Weighted cluster bounds for the Hubbard model with exchange on a chain with four-rings and three sites per cell at n = 1

Spin-½ electrons move on an infinite one-dimensional lattice with sites A, B and C in each cell. Each cell's bonds, with the far end's cell offset in brackets, are of three types:
  α: A–B, A–B(1)
  β: A–C
  γ: A–C(1), C–A(1)
Coordination numbers are 5 for A, 2 for B, and 3 for C.

  H = Σ_bonds [−t T_ij + J S_i·S_j] + Σ_sites (U/2) q_i²,

with T_ij = Σ_σ (c†_iσ c_jσ + h.c.), q_i = n_i − 1 and S_i the spin at i. Here t = 1, J = 1 and U = 1. There is n = 1 electron per site, and e is the ground-state energy per site. How well do clusters of 2 to 8 sites bound e from below?

Bounds are rounded outwards (lower ones down, upper ones up), and levels are rounded down unless marked “about”. Unless stated otherwise, gaps and percentages come from the printed numbers.

Single bonds. Sharing each site's terms equally among its bonds writes H as a sum of two-site operators h.
  α, 2 per cell (1 = A, 2 = B): h = −T_12 + S_1·S_2 + 0.1 q_1² + 0.25 q_2². With N = 0 to 4 electrons the lowest levels are 0.35, 0.175 − 0.025√1609 ≥ −0.8279, −0.2 − 0.05√1721 ≥ −2.2743, 0.175 − 0.025√1609 ≥ −0.8279 and 0.35.
  β, 1 per cell (1 = A, 2 = C): h = −T_12 + S_1·S_2 + 0.1 q_1² + (1/6) q_2². The levels are 4/15, 2/15 − (1/30)√901 ≥ −0.8673, −2.3053, 2/15 − (1/30)√901 ≥ −0.8673 and 4/15.
  γ, 2 per cell (1 = A, 2 = C): the same h as β.
The minima add, so e ≥ [2 × (−2.2743) − 2.3053 + 2 × (−2.3053)]/3 = −3.8215.

Upper bounds come from trial states. Uncorrelated sites, filled at random so as to minimize just the on-site terms, have energy 0. A Hartree–Fock state (local spins up to 0.36, a net spin of 0.17 per site) gives e ≤ −1.2896. Matrix-product states of bond dimension 16, 40 and 100 give e ≤ −1.3335, −1.3530 and −1.3549, the last with Sᶻ = 1/2 per cell. A gap is the distance from a lower bound to −1.3549, relative to the energy 1.3549 gained over the uncorrelated sites.

Anderson's clusters. Averaging a ground state over the lattice's symmetries keeps its energy and gives equivalent terms equal means. So if a cluster operator h has the same total coefficient, for each type of term, as one cell of H, then 3e = ⟨h⟩, which is at least the lowest level λ of h over all sectors of particle number and Sᶻ. Particle–hole symmetry makes a chemical potential unnecessary. A cluster's means refer to the lowest state of h, or to a mixture if there are several. Several clusters (I, II, …) may share h, and then their λ add. In equal sharing, each of them counts once for every symmetric copy that it has per cell. The table gives the lower bound on e when each total is shared equally, and when the shares are optimized. Sites are named by position, so B1 is site B of cell 1.
row | sites | shape | bonds | largest sector | equal weights | optimized | gap | seconds
(a) | A0 B0 C0; A0 B1 C1 | path; path | 1α 1β; 1α 1γ | 9 | −2.6820 | −2.6373 | 95% | <0.1
(b) | A0 C0 A1; A0 A1 B1 | path; path | 1β 1γ; 2α | 9 | −2.6597 | −2.6333 | 94% | <0.1
(c) | A0 C0 A1 B1 | 4-ring | 2α 1β 1γ | 36 | −2.2756 | −2.0840 | 54% | <0.1
(d) | A0 C0 A1 B1 C1 | three 4-rings | 2α 2β 2γ | 100 | −1.8703 | −1.8703 | 38% | <0.1
(e) | A0 A1 B1 C1 A2 | 4-ring, one dangling site | 2α 1β 2γ | 100 | −1.9723 | −1.8863 | 39% | 0.1
(f) | A0 B0 C0 A1 B1 C1 | three 4-rings, one dangling site | 3α 2β 2γ | 400 | −1.8045 | −1.7551 | 30% | 0.5
(g) | A0 A1 B1 C1 A2 B2 | two 4-rings | 4α 1β 2γ | 400 | −1.8664 | −1.8588 | 37% | 0.2
(h) | A0 C0 A1 B1 C1 A2 B2 | four 4-rings | 4α 2β 3γ | 1225 | −1.7461 | −1.6692 | 23% | 1
(i) | A0 C0 A1 B1 C1 A2 B2 C2 | six 4-rings | 4α 3β 4γ | 4900 | −1.6203 | −1.4610 | 7.8% | 8

Number the sites as listed, from 1. Row (a) has bonds α 12, β 13 in I and α 12, γ 13 in II. Its optimized weights round to
  h on I = −0.68 T_12 − T_13 + 0.65 S_1·S_2 + S_1·S_3 + 0.18 q_1² + 0.21 q_2² + 0.16 q_3².
  h on II = −1.32 T_12 − 2 T_13 + 1.35 S_1·S_2 + 2 S_1·S_3 + 0.32 q_1² + 0.29 q_2² + 0.34 q_3².
With 0, 1, 2, … electrons the lowest levels are about 0.55, −0.84, −2.47, −2.638, −2.47, −0.84, 0.55 on I; 0.95, −1.77, −5.01, −5.274, −5.01, −1.77, 0.95 on II. The proved minima give e ≥ [−2.6376 − 5.2743]/3 = −2.6373.

Row (e) has bonds α 13 23, β 24, γ 14 45. Its optimized weights round to
  h = −1.18 T_13 − 0.82 T_23 − T_24 − 1.53 T_14 − 0.47 T_45 + 1.02 S_1·S_3 + 0.98 S_2·S_3 + S_2·S_4 + 0.84 S_1·S_4 + 1.16 S_4·S_5 + 1.2 q_1² − 0.46 q_2² − 0.24 q_5² + 0.5 q_3² + 0.5 q_4².
The levels are about 1.50, −1.54, −4.49, −4.98, −5.659, −5.659, −5.659, −4.98, −4.49, −1.54, 1.50. The proved minimum gives e ≥ −5.6595/3 = −1.8865. A separate certificate, not shown, has less rounded coefficients, and its own minimum over all particle numbers gives −1.8863.

Row (f) has bonds α 12 15 45, β 13 46, γ 16 34. Its optimized weights round to
  h = −0.5 T_12 − T_15 − 0.5 T_45 − 0.54 T_13 − 0.46 T_46 − 1.38 T_16 − 0.62 T_34 + 1.06 S_1·S_2 + 1.01 S_1·S_5 − 0.07 S_4·S_5 + 1.01 S_1·S_3 − 0.01 S_4·S_6 + 2.15 S_1·S_6 − 0.15 S_3·S_4 + 0.11 q_1² + 0.39 q_4² − 0.12 q_2² + 0.62 q_5² + 0.5 q_3².
The levels are about 1.50, −0.76, −3.45, −4.27, −4.89, −5.269, −5.265, −5.269, −4.89, −4.27, −3.45, −0.76, 1.50. The proved minimum gives e ≥ −5.2690/3 ≥ −1.7564. A separate certificate with less rounded coefficients gives −1.7551.

Row (h) has bonds α 14 34 37 67, β 12 35, γ 15 23 56. In its certificate, h is the sum over rows of the coefficient times the average of the operators.
operators | equal share | mean at equal shares (uncertified) | optimized coefficient, rounded
T_ij on α bonds, total −2:
  T_14 | 1/4 | 0.87 | −0.66
  T_34 | 1/4 | 0.66 | −0.96
  T_37 | 1/4 | 1.00 | −0.37
  T_67 | 1/4 | 1.13 | −0.01
T_ij on β bonds, total −1:
  T_12 | 1/2 | 0.60 | −0.39
  T_35 | 1/2 | 0.01 | −0.61
T_ij on γ bonds, total −2:
  T_15 | 1/3 | 1.16 | −0.83
  T_23 | 1/3 | 1.24 | −0.77
  T_56 | 1/3 | 1.29 | −0.4
q_i² on A, total 0.5:
  q_1² | 1/3 | 0.34 | 0.37
  q_3² | 1/3 | 0.33 | 0.2
  q_6² | 1/3 | 0.36 | −0.07
q_i² on B, total 0.5:
  q_4² | 1/2 | 0.20 | 0.52
  q_7² | 1/2 | 0.31 | −0.02
q_i² on C, total 0.5:
  q_2² | 1/2 | 0.27 | −0.34
  q_5² | 1/2 | 0.33 | 0.84
S_i·S_j on α bonds, total 2:
  S_1·S_4 | 1/4 | −0.22 | 0.06
  S_3·S_4 | 1/4 | −0.17 | 1
  S_3·S_7 | 1/4 | −0.21 | 0.9
  S_6·S_7 | 1/4 | −0.24 | 0.04
S_i·S_j on β bonds, total 1:
  S_1·S_2 | 1/2 | −0.16 | −0.13
  S_3·S_5 | 1/2 | −0.09 | 1.13
S_i·S_j on γ bonds, total 2:
  S_1·S_5 | 1/3 | −0.25 | 0.37
  S_2·S_3 | 1/3 | −0.30 | 1.37
  S_5·S_6 | 1/3 | −0.27 | 0.26
The levels are about 1.50, −0.69, −3.00, −3.80, −4.66, −4.84, −5.008, −5.008, −5.008, −4.84, −4.66, −3.80, −3.00, −0.69, 1.50. The proved minimum gives e ≥ −5.0082/3 = −1.6694. A separate certificate with less rounded coefficients gives −1.6692. Equal weights let ⟨T_12⟩ exceed ⟨T_35⟩ by 0.59, and the optimum brings both to about 0.22.

Reweighting (h) gains 0.0769, or 20% of its gap at equal weights. By the unrounded bounds of separate runs, reweighting only T_ij gives 48% of that gain, only S_i·S_j gives 16% and only q_i² gives 10%. Reweighting all but T_ij gives 41%, all but S_i·S_j gives 82% and all but q_i² gives 79%.

The gap 0.3143 of (h) splits among the terms of H by the difference of their uncertified means:
term | coefficient per site | mean in the bound | in the best trial state | part of the gap
T_ij on α bonds | −2/3 | 0.862 | 0.783 | 0.053
T_ij on β bonds | −1/3 | 0.225 | 0.442 | −0.072
T_ij on γ bonds | −2/3 | 1.233 | 0.749 | 0.323
q_i² on A | 1/6 | 0.335 | 0.328 | −0.001
q_i² on B | 1/6 | 0.249 | 0.191 | −0.010
q_i² on C | 1/6 | 0.308 | 0.203 | −0.018
S_i·S_j on α bonds | 2/3 | −0.195 | −0.200 | −0.003
S_i·S_j on β bonds | 1/3 | −0.085 | −0.150 | −0.022
S_i·S_j on γ bonds | 2/3 | −0.281 | −0.185 | 0.064

Result: −1.4610 ≤ e ≤ −1.3549, a gap of 7.8%. The lower bound comes from row (i), by a separate certificate that is not shown. The best mean-field energy found, −1.2896, is too high by 0.0653 to 0.1714.